Enclosing the natural occupation numbers of CuCN

CuCN is linear, in the order Cu–C–N along z. It has Cu–C = 1.84 Å and C–N = 1.17 Å. Ĥ is the Coulomb Hamiltonian of 8 electrons (34 more are frozen) in 8 orbitals: 10σ² 11σ² 4π⁴ of Hartree–Fock (RHF) in def2-TZVP, and the span of their 4 most occupied MP2 natural virtuals. Its rounded integrals define a finite-basis problem, not the continuum one. Energies are in mEh, with totals counted from E(RHF) = −1731.275 Eh. The Fock levels are 10σ −531 (60% on N), 11σ −444, 4π −411 (54% on N), 5π 372 (54% on C), 12σ 531 and 13σ 1135. Percentages are uncertified weights of orbitals on atoms and, below, of vectors in excitations i → a of the RHF determinant (only the largest are listed).

ψ is the lowest of 492 ¹A₁ states (in C₂v), and n₁ ≥ … ≥ n₈ are the eigenvalues of its spin-summed one-electron density matrix. Given sharp floors L under its energy and β under the next level, bound them from the energies E and occupations of trial states φ: the normalized Møller–Plesset wavefunctions through a given order. Bounds are rounded outwards. Widths are taken from the printed bounds; other table entries, intermediate steps and diagnostics use unrounded values.

As an exception, sums of occupations come from their rounded bounds. The margin (±) from Weyl's inequality is rounded up.

The second ¹A₁ level (98% 4π → 5π), rounded down, is β = 306. A verified Cholesky factorization of Ĥ − β plus a rank-one term proves that only ψ lies below it (this step needs the whole matrix, and is not timed below). A converged Temple bound gives L ≈ −104.8341. By Eckart, the angle between φ and ψ has sin²θ ≤ (E − L)/(β − L). Half of any orbital's occupation is a probability, sin²α, and no measurement separates two states by more than their angle, so α moves by at most θ. By min–max this holds for each n_k.

Order 2 lies 0.95511 above L, so θ ≤ arcsin √(0.95511/410.834) ≈ 0.04824. Its n₅ = 0.0486 has α = 0.1565, so ψ's lies between 2 sin²(0.1565 − θ) and 2 sin²(0.1565 + θ), in [0.023, 0.083]. Its n₄ = 1.9529 has α = 1.4167, so ψ's lies between 2 sin²(1.4167 − θ) and 2 sin²(1.4167 + θ), in [1.919, 1.978]. Weyl's inequality with the trace distance gives only n₅ = 0.0486 ± 0.0965, which does not even prove it positive. The last column divides by the uncertified true n₅ = 0.0557.
φ | dimension | ms to find φ | E − L | θ ≤ | true θ (uncertified) | n₄ of φ | of ψ | n₅ of φ | of ψ | width/n₅
RHF | 1 | <0.1 | 105 | 0.530 | 0.25 | 2 | [1.489, 2] | 0 | [0, 0.511] | 9.2
order 1 | 51 | 0.1 | 9.44 | 0.153 | 0.073 | 1.9567 | [1.825, 2] | 0.0442 | [0, 0.177] | 3.2
order 2 | 333 | 0.2 | 0.955 | 0.0483 | 0.030 | 1.9529 | [1.919, 1.978] | 0.0486 | [0.023, 0.083] | 1.1
order 3 | 485 | 0.4 | 0.200 | 0.0221 | 0.015 | 1.9496 | [1.934, 1.963] | 0.0521 | [0.038, 0.068] | 0.54
order 4 | 492 | 0.5 | 0.0477 | 0.0108 | 0.0075 | 1.9477 | [1.940, 1.955] | 0.0542 | [0.047, 0.062] | 0.27
order 6 | 492 | 0.6 | 0.00285 | 0.00264 | 0.0019 | 1.9465 | [1.9448, 1.9483] | 0.0554 | [0.0536, 0.0572] | 0.065
order 8 | 492 | 0.7 | 0.000170 | 0.000645 | 0.00046 | 1.9463 | [1.94585, 1.94669] | 0.0557 | [0.05522, 0.05608] | 0.015

With order 8's θ ≤ 0.000645:
occupation | φ's natural orbital | in φ | α | in ψ
n₁ | 53% 11σ | 1.99563 | 1.52403 | [1.99550, 1.99575]
n₂ | 53% 10σ | 1.98139 | 1.47419 | [1.98114, 1.98164]
n₃, n₄ | 100% 4π | 1.94627 | 1.40615 | [1.94585, 1.94669]
n₅, n₆ | 100% 5π | 0.05565 | 0.16760 | [0.05522, 0.05608]
n₇ | 86% 13σ | 0.01378 | 0.08310 | [0.01356, 0.01400]
n₈ | 86% 12σ | 0.00535 | 0.05176 | [0.00522, 0.00549]

The weak occupations, from n₅ on, add up to [0.1292, 0.1317], while 8 less the others gives [0.1292, 0.1317]. Between 0.02 and 1.98, a common rule for choosing active orbitals, lie n₃ to n₆, and provably no others. Lowering L by 0.1 would widen n₅ to [0.045, 0.067], by 1 to [0.027, 0.093] and by 10 to [0.0003, 0.2008].

Varying C–N, with new orbitals, order 8 gives:
C–N | E − L | β − L | θ ≤ | n₄ of φ | of ψ | n₅ of φ | of ψ
1.17 Å | 0.000170 | 411 | 0.000645 | 1.9463 (4π) | [1.94585, 1.94669] | 0.0557 (5π) | [0.05522, 0.05608]
1.30 Å | 0.000700 | 332 | 0.00146 | 1.9258 (4π) | [1.9247, 1.9270] | 0.0759 (5π) | [0.0747, 0.0771]
1.40 Å | 0.00192 | 286 | 0.00260 | 1.9067 (4π) | [1.9044, 1.9089] | 0.0949 (5π) | [0.0927, 0.0972]

So n₅ rises at each step from 1.17 Å to 1.40 Å.